Electrons at fillings 1/9, 1/3 and 3/7 of graphene's N = 3 Landau level, with Rytova–Keldysh screening

Spin-polarized electrons on the infinite plane are confined to graphene's N = 3 Landau level, with ν particles per flux quantum. Lengths are in magnetic lengths ℓ, and energies in e²/ℓ. The sheet is polarizable, with screening length 6. The pair potential is v(r) = ∫₀^∞ exp(−z) dz/√(r² + 36z²), with transform v̂(k) = 2π/(k(1 + 6k)). The level's form factor is F = 1 − (5/4)x + (1/4)x² − (1/96)x³, with x = k². We bound ε, the least interaction energy per particle less the uniform mean field, in this projected model.

Bounds are rounded outwards: lower ones and their terms down, and upper ones (the trial states' energies) up. Gaps and percentages come from the printed numbers.

The guiding centres Rⱼ have a structure factor s = ⟨|Σⱼ exp(ik·Rⱼ)|²⟩/N ≥ 0, averaged over angles and without the mean density's peak. Write x = k² and [f] = ∫s f exp(−x/2) dx. A particle has on average aₘ = 2ν − 2(−1)ᵐ + [Lₘ] ≥ 0 partners of relative angular momentum m, with Laguerre's Lₘ(x). The statistics make aₘ = 0 for even m. With U = (1 − (5/4)x + (1/4)x² − (1/96)x³)² v̂/(4π), ε = ε₀ + [U]/2, where ε₀ = −½∫U exp(−x/2) dx = −0.112421, rounded down. Since s ≥ 0, any W ≤ U has [W] ≤ [U]. A certificate is a W whose moment the constraints bound from below. Interval arithmetic proves each inequality for all x > 0.

Those are the pair constraints. For three-fermion operators O, ⟨O†O + OO†⟩ ≥ 0 gives matrix conditions on the same unknowns. T2 is for a pair with odd m and a hole with angular momentum j about it, up to some m + j. Its diagonal is aₘ/4 + [ψ] ≥ 1, where ψ = 2(i!/(i + l)!) xˡ Lᵢ⁽ˡ⁾(x)² exp(−x/2), i = min(m, j) and l = |m − j|. T1 is for three particles, up to some total angular momentum, and starts with 3a₁ + a₃ ≥ 16 − 16/(3ν).

ν = 1/9.
W = 0.009L₀ + 0.0028L₁ + 0.0036L₂ + 0.0036L₃ + 0.0041L₄ + 0.0037L₅ + 0.0021L₆ + 0.0008L₇ = 0.0297 − 0.0739x + 0.1243x²/2 − 0.127x³/6 + 0.0821x⁴/24 − 0.0331x⁵/120 + 0.0077x⁶/720 − 0.0008x⁷/5040 ≤ U

x | 0.5 | 1 | 2 | 3.9 | 7 | 9.5 | 15
U | 0.02566 | 0.00001 | 0.01268 | 0.00939 | 0.00963 | 0.06323 | 0.05955
W | 0.00585 | −0.00006 | 0.00774 | 0.00918 | 0.00254 | 0.06129 | −0.1179

So [W] = 0.0158 − 0.0594ν + 0.0028a₁ + 0.0036a₃ + 0.0037a₅ + 0.0008a₇, and ε ≥ −0.112421 + 0.004600 = −0.107821.

ν = 1/3. Use T2 for m = 3 and j = 2, with ψ = (2/3)x(3 − 3x + (1/2)x²)² exp(−x/2). The optimum with pair constraints alone violates it, with a₃/4 + [ψ] = 0.860.
W = 0.002626L₀ + 0.000418L₂ + 0.001535L₃ + 0.001725L₄ + 0.001164L₅ + 0.000527L₆ + 0.000073L₇ + 0.003148ψ = 0.008068 − 0.021834x + 0.036451x²/2 − 0.03317x³/6 + 0.018005x⁴/24 − 0.005859x⁵/120 + 0.001038x⁶/720 − 0.000073x⁷/5040 + 0.003148ψ ≤ U

x | 0.5 | 1 | 2 | 5.1 | 7 | 9.4 | 15
U | 0.02566 | 0.00001 | 0.01268 | 0.00098 | 0.00963 | 0.06076 | 0.05955
W | 0.00322 | −0.00005 | 0.00515 | 0.00098 | 0.00913 | 0.06072 | 0.05926

So [W] = 0.008196 − 0.016136ν + 0.000748a₃ + 0.001164a₅ + 0.000073a₇ + 0.003148(a₃/4 + [ψ] − 1), and ε ≥ −0.11243 + 0.00140 = −0.11103.

ν = 3/7.
W = 0.001584L₀ + 0.000893L₂ + 0.000828L₄ + 0.001005L₅ + 0.000551L₆ + 0.000085L₇ = 0.004946 − 0.014024x + 0.025961x²/2 − 0.027357x³/6 + 0.017093x⁴/24 − 0.006096x⁵/120 + 0.001146x⁶/720 − 0.000085x⁷/5040 ≤ U

x | 0.5 | 1 | 2 | 4 | 6.1 | 10 | 13.6
U | 0.02566 | 0.00001 | 0.01268 | 0.00855 | 0.00125 | 0.07526 | 0.09556
W | 0.00065 | 0.00001 | 0.00221 | 0.00128 | 0.00124 | 0.06836 | 0.09551

So [W] = 0.005532 − 0.009892ν + 0.001005a₅ + 0.000085a₇, and ε ≥ −0.11243 + 0.00064 = −0.11179.

Upper bounds come from Hartree–Fock states. Uniform occupation gives νε₀, and each density wave adds its direct energy less its exchange.

State | ν = 1/9 | ν = 1/3 | ν = 3/7
uniform occupation | −0.01249 | −0.0374 | −0.0481
stripes | −0.08908 (period 7.7) | −0.1025 (period 6.7) | −0.1047 (period 6.7)
triangular Wigner crystal | −0.10211 | −0.1015 | −0.1031
triangular crystal of 2-particle bubbles | −0.08775 | −0.1049 | −0.1042
triangular crystal of 3-particle bubbles | −0.06357 | −0.1054 | −0.1061
triangular crystal of 4-particle bubbles | – | −0.1017 | −0.1056
triangular crystal of 5-particle bubbles | – | −0.0953 | −0.1033

Optimized lower bounds follow, first from the pair constraints up to a given m, and last with one group of them left out.

Constraints | ν = 1/9 | ν = 1/3 | ν = 3/7 | Time
s ≥ 0 alone | −0.11243 | −0.1125 | −0.1125 | –
m ≤ 1 | −0.11243 | −0.1125 | −0.1125 | 0.2 s
m ≤ 3 | −0.11243 | −0.1125 | −0.1125 | 0.2 s
m ≤ 5 | −0.11105 | −0.1121 | −0.1123 | 0.1 s
m ≤ 7 | −0.10762 | −0.1112 | −0.1118 | 0.1 s
m ≤ 11 | −0.10552 | −0.1112 | −0.1117 | 0.2 s
m ≤ 15 | −0.10522 | −0.1112 | −0.1117 | 0.3 s
m ≤ 19 | −0.10522 | −0.1112 | −0.1117 | 0.2 s
pairs and T1 to 15 | −0.10522 | −0.1112 | −0.1108 | 0.4 s
pairs and T2 to 4 | −0.10522 | −0.1110 | −0.1116 | 0.3 s
pairs and T2 to 10 | −0.10522 | −0.1102 | −0.1105 | 0.6 s
pairs and T1 to 15 and T2 to 16 | −0.10520 | −0.1100 | −0.1104 | 1.7 s
m ≤ 19 without the statistics' zeros | −0.10522 | −0.1112 | −0.1118 | –
m ≤ 19 without aₘ ≥ 0 | −0.11237 | −0.1124 | −0.1124 | –

With gaps relative to the best trial state's gain over uniform occupation:
At ν = 1/9, −0.10520 ≤ ε ≤ −0.10211 (3.4%); T1 and T2 close 0.64% of the gap that pairs leave.
At ν = 1/3, −0.1100 ≤ ε ≤ −0.1054 (6.8%); T1 and T2 close 21% of the gap that pairs leave.
At ν = 3/7, −0.1104 ≤ ε ≤ −0.1061 (7.4%); T1 and T2 close 23% of the gap that pairs leave.

The first amplitudes at the relaxations' optima are uncertified, and 0 means under 0.0005.

m | 1 | 3 | 5 | 7
pseudopotential Vₘ | 0.188 | 0.170 | 0.154 | 0.139
ν = 1/9: aₘ with pair constraints | 0 | 0 | 0 | 0
with T1 and T2 | 0 | 0 | 0 | 0
in the best trial state | 0 | 0.0007 | 0.01 | 0.06
ν = 1/3: aₘ with pair constraints | 1.63 | 0 | 0 | 0
with T1 and T2 | 1.38 | 0.35 | 0.02 | 1.57
in the best trial state | 1.51 | 0.60 | 0.45 | 0.94
ν = 3/7: aₘ with pair constraints | 2.03 | 0.63 | 0 | 1.70
with T1 and T2 | 1.76 | 0.87 | 0.59 | 1.92
in the best trial state | 1.57 | 1.04 | 1.22 | 1.71